Free energy of the Ising ferromagnet on the body-centred cubic lattice

The infinite body-centred cubic lattice has a site at each integer (x,y,z). Bonds join sites that differ by (1,0,0), (0,1,0), (0,0,1) or (1,1,1). Each site has a spin + or −, and δᵢⱼ is 1 for equal spins and 0 otherwise. The Boltzmann weight has a factor (5/4)^δᵢⱼ for each bond. Up to a shift of the energy's zero, that is H = −ΣJσᵢσⱼ with βJ = 0.112. Z sums these weights on a box of N sites with free boundaries. Bound p = lim (ln Z)/N, which is −βf per site.

Bounds are rounded outwards (lower ones down, upper ones up). Gaps and percentages come from the printed numbers, unless stated otherwise.

The best product state found is uniform. By Gibbs–Bogoliubov, p is at least any state's entropy plus its mean log weight, here ln 2 + 2 ln(5/4), so p ≥ 1.1394.

Order the sites by z, then y, then x, and write the weight as a product of one factor W per site, which depends on that site and on a few earlier ones, its shield. Summing over the last site turns its W into a number R(shield), and so on backwards, so each site multiplies Z by between min R and max R. Moving a positive factor from some sites in one W to their translates in another leaves p unchanged, and can make R more even. Site 0 is the origin, and its shield is the first k of 1, 2, … = (−1,0,0), (0,−1,0), (0,0,−1), (−1,−1,−1), (1,−1,0), (0,1,−1), (1,0,−1), (−1,−1,0), (−1,0,−1), (0,−1,−1), (1,1,−1), (−1,1,−1), (2,−1,0), (0,2,−1). Shield states are listed up to reversing all spins.

With nothing moved, only the sites that interact with site 0 matter.
W = (5/4)^(δ₀₁ + δ₀₂ + δ₀₃ + δ₀₄), so R(++++) = 625/256 + 1 = 881/256, R(++−−) = R(+−+−) = R(+−−+) = 2×25/16 = 25/8, and otherwise R = 205/64.
Hence 25/8 ≤ e^p ≤ 881/256, and 1.139 ≤ p ≤ 1.236.

At k = 6, move factors from 1,2 to 0,5 and 2,3 to 0,6.
W = (5/4)^(δ₀₁ + δ₀₂ + δ₀₃ + δ₀₄) · (37/36)^(δ₀₅ + δ₀₆ − δ₁₂ − δ₂₃). The 32 sums run from R(+++−−−) = 1.849 + 1.250 = 3.099 to R(++++++) = 2.441 + 0.947 = 3.388.
Hence, rounding outwards, 3.098 ≤ e^p ≤ 3.389, and 1.130 ≤ p ≤ 1.221.

Next, arbitrary moved factors are optimized for each side separately, the lower one by a local search. The upper bound is then the Markov entropy decomposition, which replaces the entropy per site by that of a site given its shield. Gaps are relative to Δ = p − 1.1394, the gain over uniformly random states, which is 0.0276 at the midpoint of the best bounds.
k | shield states | p ≥ | p ≤ | gap/Δ | time
4 | 8 | 1.139 | 1.236 | 351% | 0.05 s
5 | 16 | 1.139 | 1.214 | 272% | 0.05 s
6 | 32 | 1.139 | 1.208 | 250% | 0.06 s
7 | 64 | 1.144 | 1.196 | 188% | 0.07 s
8 | 128 | 1.149 | 1.192 | 156% | 0.08 s
10 | 512 | 1.158 | 1.178 | 72% | 0.2 s
12 | 2,048 | 1.161 | 1.174 | 47% | 0.7 s
14 | 8,192 | 1.161 | 1.173 | 43% | 3 s

The table's lower bounds first beat the product state's at k = 7. The Bethe approximation, 1.1643, is not excluded by the bounds. At k = 10, the upper bound is 1.236 with nothing moved, no better with one-site factors and 1.178 with pairs, as with all factors. Leaving one site that doesn't interact with site 0 out of the k = 10 shield raises the unrounded upper bound by these shares of Δ: (1,−1,0) 38%, (0,1,−1) 27%, (1,0,−1) 28%, (−1,−1,0) 40%, (−1,0,−1) 40%, (0,−1,−1) 40%.

The local distribution that attains the k = 14 upper bound has, uncertified, ⟨δᵢⱼ⟩ = 0.592, against 0.500 in the product state. With the weight (5/4)^(δᵢⱼ) changed to w^(δᵢⱼ), w = 25/24 gives p ≤ 0.776 and w = 3/2 gives p ≤ 1.684. As p is convex in ln w, with slope 4⟨δᵢⱼ⟩, chords to p ≥ 1.161 prove 0.52 ≤ ⟨δᵢⱼ⟩ ≤ 0.72, averaged over bonds.